Extended Bose–Hubbard model on the zigzag chain at fixed chemical potential: moment bootstrap

Each site of the infinite zigzag chain (short bonds join i to i + 1, and long bonds i to i + 2) holds any number of bosons, n = b†b. A site has 2 short bonds and 2 long bonds.
H = −Σ_short (b_i†b_j + h.c.) − ½ Σ_long (b_i†b_j + h.c.) + 5 Σ_short n_i n_j + (5/2) Σ_long n_i n_j + 10 Σ n_i(n_i − 1) − 17 Σ n_i.
Bound e, the lowest energy per site over all particle numbers.

Bounds and proved ranges are rounded outwards (lower ends down, upper ends up). Gaps come from the rounded bounds.

For a first lower bound, dropping (b_i − b_j)†(b_i − b_j) ≥ 0 and n_i n_j ≥ 0 from every bond leaves 10n(n − 1) − 20n on each site. For n = 0, 1, 2, … this convex function starts 0, −20, −20, 0, so e ≥ −20.

Trial states give the upper bounds −9.619 from a mean-field product with ⟨n⟩ = 0.91 and |⟨b⟩| = 0.43; −9.849 from a product of clusters of 4 sites; −9.885, −9.981, −9.992 and −9.992 from matrix-product states of bond dimension 2, 4, 8 and 12.

The bootstrap works with the moments of a large periodic lattice's ground state, which stays a ground state when averaged over the space group, complex conjugation and the global phase. Let 1 be a neighbour of site 0 across a short bond and 2 be a neighbour across a long bond, and average over the choices. Then
e = −17⟨n⟩ + 10⟨b†²b²⟩ − 2⟨b₀†b₁⟩ − ⟨b₀†b₂⟩ + 5⟨n₀n₁⟩ + (5/2)⟨n₀n₂⟩.
Minimizing this under constraints that the ground state obeys gives a lower bound. For any operators O, the matrix ⟨O†O′⟩ is positive (positivity), and ⟨[H, O]⟩ = 0 (stationarity). As no O can lower the energy, the matrix G(O, O′) = ½⟨O†[H, O′] + O′†[H, O]⟩ is positive too (stability). For example,
G(b, b) = 17⟨n⟩ − 20⟨b†²b²⟩ + 2⟨b₀†b₁⟩ + ⟨b₀†b₂⟩ − 10⟨n₀n₁⟩ − 5⟨n₀n₂⟩
G(b†, b†) = −17 + 38⟨n⟩ + 20⟨b†²b²⟩ − 2⟨b₀†b₁⟩ − ⟨b₀†b₂⟩ + 10⟨n₀n₁⟩ + 5⟨n₀n₂⟩
G(n, n) = 2⟨b₀†b₁⟩ + ⟨b₀†b₂⟩
G(b², b²) = 14⟨b†²b²⟩ − 40⟨b†³b³⟩ + 4⟨b₀†²b₀b₁⟩ + 2⟨b₀†²b₀b₂⟩ − 20⟨b₀†²b₁†b₀²b₁⟩ − 10⟨b₀†²b₂†b₀²b₂⟩
G(b†b², b†b²) = −3⟨b†²b²⟩ − 43⟨b†³b³⟩ − 20⟨b†⁴b⁴⟩ + 4⟨b₀†²b₀b₁⟩ + 2⟨b₀†²b₀b₂⟩ − 10⟨b₀†²b₁†b₀²b₁⟩ − 5⟨b₀†²b₂†b₀²b₂⟩ + 2⟨b₀†³b₀²b₁⟩ + ⟨b₀†³b₀²b₂⟩ − 10⟨b₀†³b₁†b₀³b₁⟩ − 5⟨b₀†³b₂†b₀³b₂⟩
G(b†², b†²) = −28 + 244⟨n⟩ + 226⟨b†²b²⟩ + 40⟨b†³b³⟩ − 8⟨b₀†b₁⟩ − 4⟨b₀†b₂⟩ + 80⟨n₀n₁⟩ + 40⟨n₀n₂⟩ − 4⟨b₀†²b₀b₁⟩ − 2⟨b₀†²b₀b₂⟩ + 20⟨b₀†²b₁†b₀²b₁⟩ + 10⟨b₀†²b₂†b₀²b₂⟩
G(b, b†b²) = −3⟨b†²b²⟩ − 20⟨b†³b³⟩ + 2⟨b₀†²b₀b₁⟩ + ⟨b₀†²b₀b₂⟩ − 10⟨b₀†²b₁†b₀²b₁⟩ − 5⟨b₀†²b₂†b₀²b₂⟩

The first rung is positivity for the operators 1, b₀², b₀³, and b, b† and n on site 0 and its 4 neighbours. Later rungs add stationarity and stability, which grow with the moments in use, and these groups of operators with their adjoints (not counting any that the first rung has):
hops (8 operators): b_i†b_j, n_j on bonds at site 0
far (48 operators): b within seven steps
two-step (20 operators): b_i†b_k for two-step paths that contain site 0, other than the hops
cubics (42 operators): b_i, n_i b_i, n_i b_j, b_i†b_j² on the hops' bonds
pairs (17 operators): b_i², b_i b_j there
quartics (25 operators): b_i†²b_i², b_i†²b_i b_j, n_i n_j there
integers: ⟨O†(n₀ − m)(n₀ − m − 1)O′⟩ is positive, for m = 0…3 and O of degree 2 or less
Each dual certificate is checked in interval arithmetic. Its residual is controlled by a priori bounds ⟨b†ᵏbᵏ⟩ ≤ 2.0, 2.0, 1.2, 0.37, … for k = 1, 2, …, which follow from G(bᵏ, bᵏ) ≥ 0.

Each row keeps the earlier constraints. Where there was a choice, the first column shows the gap that each candidate would leave, and the best was taken. Gaps to −9.992 are relative to the size of the best trial state's hopping energy, which is 1.17.
gap if added | added | moments | largest matrix | e ≥ | gap | seconds (other candidates excluded)
– | first rung | 11 | 6 | −12.501 | 214% | 0.03
– | stationarity and stability | 29 | 6 | −12.501 | 214% | 0.03
hops 75%, far 214%, two-step 88%, cubics 52%, pairs 214%, quartics 214%, integers 131% | cubics | 100 | 26 | −10.596 | 52% | 0.05
hops 37%, far 47%, two-step 37%, pairs 45%, quartics 38%, integers 52% | two-step | 177 | 26 | −10.422 | 37% | 0.08
hops 34%, far 36%, pairs 32%, quartics 30%, integers 37% | quartics | 758 | 51 | −10.340 | 30% | 1
hops 23%, far 28%, pairs 25%, integers 22% | integers | 768 | 51 | −10.250 | 22% | 2
hops 15%, far 20%, pairs 21% | hops | 789 | 59 | −10.169 | 15% | 1
far 14%, pairs 15% | far | 2018 | 59 | −10.152 | 14% | 12
– | pairs | 2019 | 59 | −10.151 | 14% | 13
The last rung has 165 stationarity equations. Its gap is 36% without stability, 26% without quartics, 19% without hops, 18% without integers, 17% without two-step, 16% without cubics, 15% without far and still 14% without stationarity or without pairs.

Some optimal moments of the first and last rungs follow. They are uncertified, and quantities at an optimum use their unrounded values. Extremizing a moment on the last rung, with the energy held below the best trial state's, proves a range for it. A dash marks a first-rung moment that isn't in e, or a range that wasn't calculated.
moment | first rung | last rung | proved range
⟨n⟩ | 1.00 | 0.87 | 0.76 to 0.99
⟨b†²b²⟩ | 0.000 | 0.062 | 0.034 to 0.102
⟨b₀†b₁⟩ | 1.00 | 0.45 | 0.33 to 0.51
⟨b₀†b₂⟩ | 1.000 | 0.375 | –
⟨n₀n₁⟩ | 1.000 | 0.711 | –
⟨b†³b³⟩ | – | 0.001 | –
At the last optimum, G(b, b†b²)² ≤ G(b, b) G(b†b², b†b²) reads 0.204² ≤ 4.15 × 0.259. The density is strictly between 0 and 1, which excludes a Mott insulator of integer filling. In all, −10.151 ≤ e ≤ −9.992. Fitted to the last rung's moments, the operator A ≈ b₀ + 1.43n₀b₀ − 0.7 Σ_short b_j − 0.057 Σ_long b_j + 0.29n₀ Σ_short b_j + 0.17n₀ Σ_long b_j − 1.42 Σ_short n_j b_j + 0.32 Σ_long n_j b_j has ⟨A†A⟩ = 0.033 before rounding, against 0.87 for its first term alone, so its square is a nearly tight constraint.

With stationarity, stability, cubics, two-step and quartics added, at other chemical potentials:
coefficient of Σ n | e ≥ | trial state's e | ⟨n⟩
−7 | −3.34 | −3.11 | 0.39 to 0.65
−12 | −6.41 | −6.12 | 0.56 to 0.83
−22 | −15.03 | −14.90 | 0.91 to 1.03
−27 | −20.05 | −19.90 | 0.97 to 1.15